Contact forces on a line: energy bounds for AAAABB with masses 3 : 4

Particles on a continuous line, at zero total momentum, have H = Σpᵢ²/2mᵢ − Σgᵢⱼ δ(xᵢ − xⱼ), with ħ = 1, masses m_A = 3 and m_B = 4, and couplings g_AA = 2, g_AB = 2 and g_BB = 1. Like particles are bosons. Bound the bottom E of the spectrum of AAAABB, and test its stability.

Bounds given as decimals are rounded outwards (lower ones down, upper ones up), and decimal values of ε down. Percentages come from the printed numbers.

Pairs. If the kinetic energy is shared out as Σaᵢⱼpᵢⱼ², with pᵢⱼ conjugate to xᵢ − xⱼ, each attractive pair contributes at least −g²/4a. With μ the reduced mass, the naive a = 1/(10μ) drops the pairs' overall motion, and Hall and Post's a = (mᵢ + mⱼ)/(2μΣm) does not. Their optimized version also mixes spectators' momenta into each pᵢⱼ (particles are numbered alphabetically). Percentages are gaps to the best upper bound, relative to its size.
The attractive pairs AA, AB and BB get a = (1/15, 7/120, 1/20) and E ≥ 6 × (−15) + 8 × (−120/7) − 5 = −1625/7 (116%), or a = (1/10, 49/480, 1/10) and E ≥ 6 × (−10) + 8 × (−480/49) − 5/2 = −13805/98 (31%). With p₁₂ = (p₁ − p₂)/2, p₁₅ = (p₁ − p₅)/2 − (1/28)(p₂ + p₃ + p₄) − (1/84)p₆ and p₅₆ = (p₅ − p₆)/2, the shares can be a = (0.10708, 0.10380, 0.052156), rounded down, and E ≥ −137.9 (28%).

Orderings. Cut space into the orderings of the particles, and split each contact's g into shares y and y′ for the two orderings that meet there. In one ordering, give the particles numbers u that step up by y from left to right. Completing the squares |∂ᵢΨ + 2mᵢuᵢΨ|², with Σmu shifted to 0, absorbs those shares and leaves the energy ε = −2[Σmu² − (Σmu)²/Σm], so E ≥ min ε. One choice is y = g/2. Another is Barta's, 2mᵢuᵢ = −∂ᵢ ln ψ for ψ = exp(−Σκᵢⱼ|xᵢ − xⱼ|) with κ = μg, and then ε is ψ's local energy. Mirror images are counted together.
Here κ = 3 (AA), 24/7 (AB) and 2 (BB).
ordering | ε for y = g/2 | 2mu from ψ | its ε
AAAABB | −518/5 | −111/7, −69/7, −27/7, 15/7, 82/7, 110/7 | −5359/49
AAABAB | −1171/10 | −111/7, −69/7, −27/7, 34/7, 9, 110/7 | −5287/49
AAABBA | −3451/40 | −111/7, −69/7, −27/7, 34/7, 62/7, 111/7 | −5647/49
AABAAB | −588/5 | −111/7, −69/7, −2, 3, 9, 110/7 | −5119/49
AABABA | −1099/10 | −111/7, −69/7, −2, 3, 62/7, 111/7 | −5479/49
AABBAA | −161/2 | −111/7, −69/7, −2, 2, 69/7, 111/7 | −5743/49
ABAAAB | −1219/10 | −111/7, −62/7, −3, 3, 9, 110/7 | −4855/49
ABAABA | −114 | −111/7, −62/7, −3, 3, 62/7, 111/7 | −745/7
BAAAAB | −130 | −110/7, −9, −3, 3, 9, 110/7 | −4495/49
Halving is limited by BAAAAB, where u = (0, 1, 2, 3, 4, 5) and E ≥ −2[190 − 50²/20] = −130 (21%). Barta's choice is limited by AABBAA, and gives E ≥ −5743/49 (9.2%).

Best shares. Maximizing min ε, with y + y′ ≥ g at each contact, is a convex problem, whose solution is rounded here. The last column compares its multipliers with the orderings' probabilities in the best one-term trial state shown below, each rounded so that they add up to 1.
ordering | y | ε | probability
AAAABB | 1, 1, 1, 1.072, 0.5 | −107.5 | 0.120 / 0.116
AAABAB | 1, 1, 1.137, 0.928, 0.604 | −107.5 | 0.129 / 0.129
AAABBA | 1, 1, 1.19, 0.5, 1.396 | −107.5 | 0.141 / 0.128
AABAAB | 1, 1.214, 0.863, 1, 0.64 | −107.5 | 0.132 / 0.138
AABABA | 1, 1.255, 0.81, 0.704, 1.36 | −107.5 | 0.146 / 0.137
AABBAA | 1, 1.296, 0.5, 1.296, 1 | −107.5 | 0.074 / 0.066
ABAAAB | 1.3, 0.786, 1, 1, 0.669 | −107.5 | 0.129 / 0.143
ABAABA | 1.331, 0.745, 1, 0.745, 1.331 | −107.5 | 0.072 / 0.071
BAAAAB | 0.7, 1, 1, 1, 0.7 | −107.5 | 0.057 / 0.072
So E ≥ −107.5, and with six decimals in y, E ≥ −107.457 (0.079%, 0.09 s).

Upper bounds. The state exp(−Σ c × gap between neighbours) is continuous if each rate c depends only on the two groups that the gap separates, and an ordering then has weight Π1/c, as does its mirror image.
Barta's ψ has c = 111/7 (A|AAABB), 110/7 (B|AAAAB), 180/7 (AA|AABB), 173/7 (AB|AAAB), 192/7 (BB|AAAA), 207/7 (AAA|ABB) and 194/7 (AAB|AAB), and the weighted mean of its ε gives E ≤ −107.1. A sum of six such terms gives −107.372 (2.5 s).

Result. The same method bounds the fragments, whose energies are the break-up thresholds. For the whole cluster, −107.457 ≤ E ≤ −107.372. The thresholds obey E(AAAAB) ≥ −63.415, E(AAABB) ≥ −60.452, E(AAAB) + E(AB) ≥ −35.566 and E(AABB) + E(AA) ≥ −32.027, and the rest are no lower than the last, so AAAABB is stable by at least 43.